8 + 2 unequal charges on the sphere S² with the logarithmic repulsion −ln r

10 classical particles lie on the unit sphere in ℝ³: 8 of kind A with charge q = 1 and 2 of kind B with charge q = 10. A pair at chord distance r has the energy qq′ times −ln r. Enclose the lowest total energy E₀.

Bounds are rounded outwards (lower ones down, upper ones up). Unless stated otherwise, gaps come from the printed bounds.

With t = x·y = 1 − r²/2, two unit charges have f(t) = −½ ln(2 − 2t). The zonal polynomials of S² are P₁ = t, P₂ = (3t² − 1)/2, P₃ = (5t³ − 3t)/2, P₄ = (35t⁴ − 30t² + 3)/8, … By the addition theorem, Σ_ij z_i z_j P_k(t_ij) ≥ 0 for any weights z.

First take z = q. Then any h = Σ c_k P_k ≤ f with c₁, c₂, … ≥ 0 gives E₀ ≥ [784c₀ − 208h(1)]/2, as Σq = 28 and Σq² = 208. That is the Delsarte–Yudin problem for M = 49/13 ≈ 3.769 equal particles. If their low multipoles vanished, a particle's partners would have Σ t^j = M⟨t^j⟩ − 1, with the uniform average ⟨t^j⟩, that is −1, 0.2564, … The best h of degree m touches f at the nodes t of their Gauss or Radau rule, with weights w, and proves 104 Σ w f. The table uses the unrounded t and w.
m | t (w) | f(t) | lower bound
1 | −13/36 (2.77) | −0.5007 | −144.3

A single h touches f at the same t for all pairs, whatever their charges. Instead give pairs of the kinds a and b their own h_ab = c_ab + Σ G_k[a, b] P_k ≤ f. If the matrices G_k are positive semidefinite, each multipole term T_k = ½ Σ_ij q_i q_j G_k[a_i, a_j] P_k(t_ij) is nonnegative, and E is a constant plus Σ_pairs qq′(f − h_ab) + Σ T_k. A certificate of degree 4, checked in interval arithmetic, is
h_AA = −0.23059 + 0.6782 P₁ + 0.3019 P₂ + 0.1585 P₃ + 0.0721 P₄
h_AB = −0.30815 + 0.46 P₁ + 0.0652 P₂ − 0.0204 P₃ − 0.0163 P₄
h_BB = −0.39623 + 0.3121 P₁ + 0.0141 P₂ + 0.0027 P₃ + 0.0037 P₄
The G_k pass an exact positivity test, with determinants 6.6×10⁻⁵, 5.8×10⁻⁶, 1.2×10⁻⁵, 1.1×10⁻⁶. The constant is qq′c_ab for each pair, less ½q² Σ_k G_k[a, a] for each particle:
E₀ ≥ 28 × (−0.23059) + 160 × (−0.30815) + 100 × (−0.39623) − 4 × 1.2107 − 100 × 0.3326 = −133.48632.

Semidefinite programs give the best certificates. The middle columns are the dual optimum's nearest shell with at least 0.05 partners, as t (partners), and are uncertified.
degree | A around A | A around B | B around B | lower bound | seconds
1 | 0.21 (7) | −0.185 (8) | −0.778 (1) | −138.88 | 0.07
2 | 0.55 (5.48) | −0.18 (8) | −0.793 (1) | −135.59 | 0.1
4 | 0.722 (3.11) | −0.067 (7.55) | −0.856 (0.86) | −133.472 | 0.2
5 | 0.747 (2.92) | −0.05 (6.86) | −0.817 (0.88) | −133.245 | 0.2
9 | 0.757 (2.56) | −0.025 (6.53) | −0.785 (0.71) | −133.1221 | 0.4
16 | 0.757 (2.56) | −0.025 (6.53) | −0.785 (0.71) | −133.1221 | 0.7

The best of 800 numerical descents (point group D8h) has its nearest pairs in these ranges (up to four in a row).
pairs | t (partners) | energy of all such pairs
A around A | 0.71 (2), 0 (2), −0.71 (2), −1 (1) | −8.31777
A around B | 0 (8) | −55.45177
B around B | −1 (1) | −69.31472
So −133.1221 ≤ E₀ ≤ −133.0842. Relative to the correlation energy (the 77.46 saved over random positions), the gap is 14% with a single h of degree 1, and with matrices 7.5% at degree 1, 3.2% at 2, 0.50% at 4, 0.21% at 5, 0.049% at 9 and 0.049% at 16.

From unrounded values, the last gap comes from f − h on AA pairs (46%), T₆ (20%), T₄ (19%), f − h on AB pairs (13%) and other terms, each no larger (2% in all). In the degree-16 certificate, the top eigenvectors of G₁, G₂, …, times the charges, weight a B 6.69, 2.03, −1.15, −1.69, 0.12, 1.67 times as much as an A, against the charge ratio 10.